Γ₈⊗t₂ Jahn–Teller model: which of two sectors lies lower

An electronic quartet is coupled to three degenerate vibrations aᵢ through Hermitian 4×4 matrices with ΓᵢΓₖ + ΓₖΓᵢ = 2δᵢₖ. Their number of quanta, N = Σaᵢ†aᵢ, has no cut-off, and in units of one quantum
H = N + 0.2ΣᵢΓᵢ(aᵢ + aᵢ†).
E₁ is the lowest energy among the states that H connects to a state with no quanta, and E₂ the same for a state of one quantum that ΣΓᵢaᵢ annihilates. Enclose E₂ − E₁.

Bounds are rounded outwards (lower ones down, upper ones up), and pivots are rounded down. Gaps come from the printed numbers.

First sector. With A = ΣΓᵢaᵢ, anticommutation gives AA† + A†A = 2N + 3. So repeated A† generates a chain from N = 0, along which A†A takes the values 0, 3, 2, 5, 4, …. In this chain d(n) = ⟨n|H|n⟩ and β(n) = ⟨n−1|H|n⟩², counting sites from 0.
d(2j) = 2j, β(2j) = 0.04(2j).
d(2j+1) = 2j + 1, β(2j+1) = 0.04(2j+3).
Thus d = 0, 1, 2, 3, 4, 5, 6, 7, … and β = 0, 0.12, 0.08, 0.2, 0.16, 0.28, 0.24, 0.36, ….

Second sector. The other chain is built likewise from N = 1, along which A†A takes the values 0, 5, 2, 7, 4, ….
d(2j) = 2j + 1, β(2j) = 0.04(2j).
d(2j+1) = 2j + 2, β(2j+1) = 0.04(2j+5).
Thus d = 1, 2, 3, 4, 5, 6, 7, 8, … and β = 0, 0.2, 0.08, 0.28, 0.16, 0.36, 0.24, 0.44, ….

In the first sector, ψ = (20, −6, 1) has Σψ² = 437 and Σdψ² = 36 + 2 = 38, and the links subtract 2(120√0.12 + 6√0.08) ≥ 86.53, so ⟨H⟩ ≤ (38 − 86.53)/437 ≤ −0.111. For any weight q > 0, a link can lower the energy by at most qψ(n)² + (β/q)ψ(n−1)², by a completed square. So H ≥ diag R, with R(n) = d(n) − q(n) − β(n+1)/q(n+1) and q(0) = 0. In the second sector, q(2j) = 0.8(2j) and q(2j+1) = 0.4(2j+5) give
R(2j) = 2j + 1 − 0.8(2j) − 0.1 = 0.4j + 0.9,
R(2j+1) = 2j + 2 − 0.4(2j+5) − 0.05 = 1.2j − 0.05.
Beyond site 3, R(n) ≥ R(4) = 1.7 ≥ x = 0.823, so there the pivots of H − x, eliminated inwards by p(n) = d(n) − x − β(n+1)/p(n+1), are at least q(n). From q(4) = 3.2, rounding down:
p(3): 3.177 − 0.16/3.2 → 3.127
p(2): 2.177 − 0.28/3.127 → 2.087
p(1): 1.177 − 0.08/2.087 → 1.138
p(0): 0.177 − 0.2/1.138 → 0.001
All are positive, so E₂ ≥ 0.823 > −0.111 ≥ E₁.

Conversely, for E₂, ψ = (20, −8, 1) has Σψ² = 465 and Σdψ² = 400 + 128 + 3 = 531, and the links subtract 2(160√0.2 + 8√0.08) ≥ 147.63, so ⟨H⟩ ≤ (531 − 147.63)/465 ≤ 0.825. For E₁, q(2j) = 0.5(2j) and q(2j+1) = 0.5(2j+3) give
R(2j) = 2j − 0.5(2j) − 0.08 = j − 0.08,
R(2j+1) = 2j + 1 − 0.5(2j+3) − 0.08 = j − 0.58.
Beyond site 3, R(n) ≥ R(5) = 1.42 ≥ x = −0.113, and from q(4) = 2:
p(3): 3.113 − 0.16/2 → 3.033
p(2): 2.113 − 0.2/3.033 → 2.047
p(1): 1.113 − 0.08/2.047 → 1.073
p(0): 0.113 − 0.12/1.073 → 0.001
Hence 0.934 ≤ E₂ − E₁ ≤ 0.825 + 0.113 = 0.938.

With more digits, and the two gaps' sum relative to the splitting of about 0.936:
last site kept | E₁ | E₂ | both gaps/splitting | decided | time
1 | [−0.1159, −0.1082] | [0.8226, 0.8292] | 0.015 | yes | 5 ms
2 | [−0.11189, −0.11174] | [0.82414, 0.82439] | 4.3e-4 | yes | 6 ms
3 | [−0.1118612, −0.1118581] | [0.8241728, 0.8241764] | 7.2e-6 | yes | 7 ms
So 0.9360309 ≤ E₂ − E₁ ≤ 0.9360376 from the last row, against 1 without the coupling. The last row's upper states have ⟨N⟩ ≈ 0.0980, against ⟨N⟩ ≈ 1.14 (uncertified).

With the couplings scaled by λ:
λ | E₂ − E₁
0.25 | [0.995, 0.996]
0.5 | [0.981, 0.982]
0.75 | [0.960, 0.961]
1 | [0.936, 0.937]
1.25 | [0.908, 0.909]
1.5 | [0.880, 0.881]
2 | [0.824, 0.825]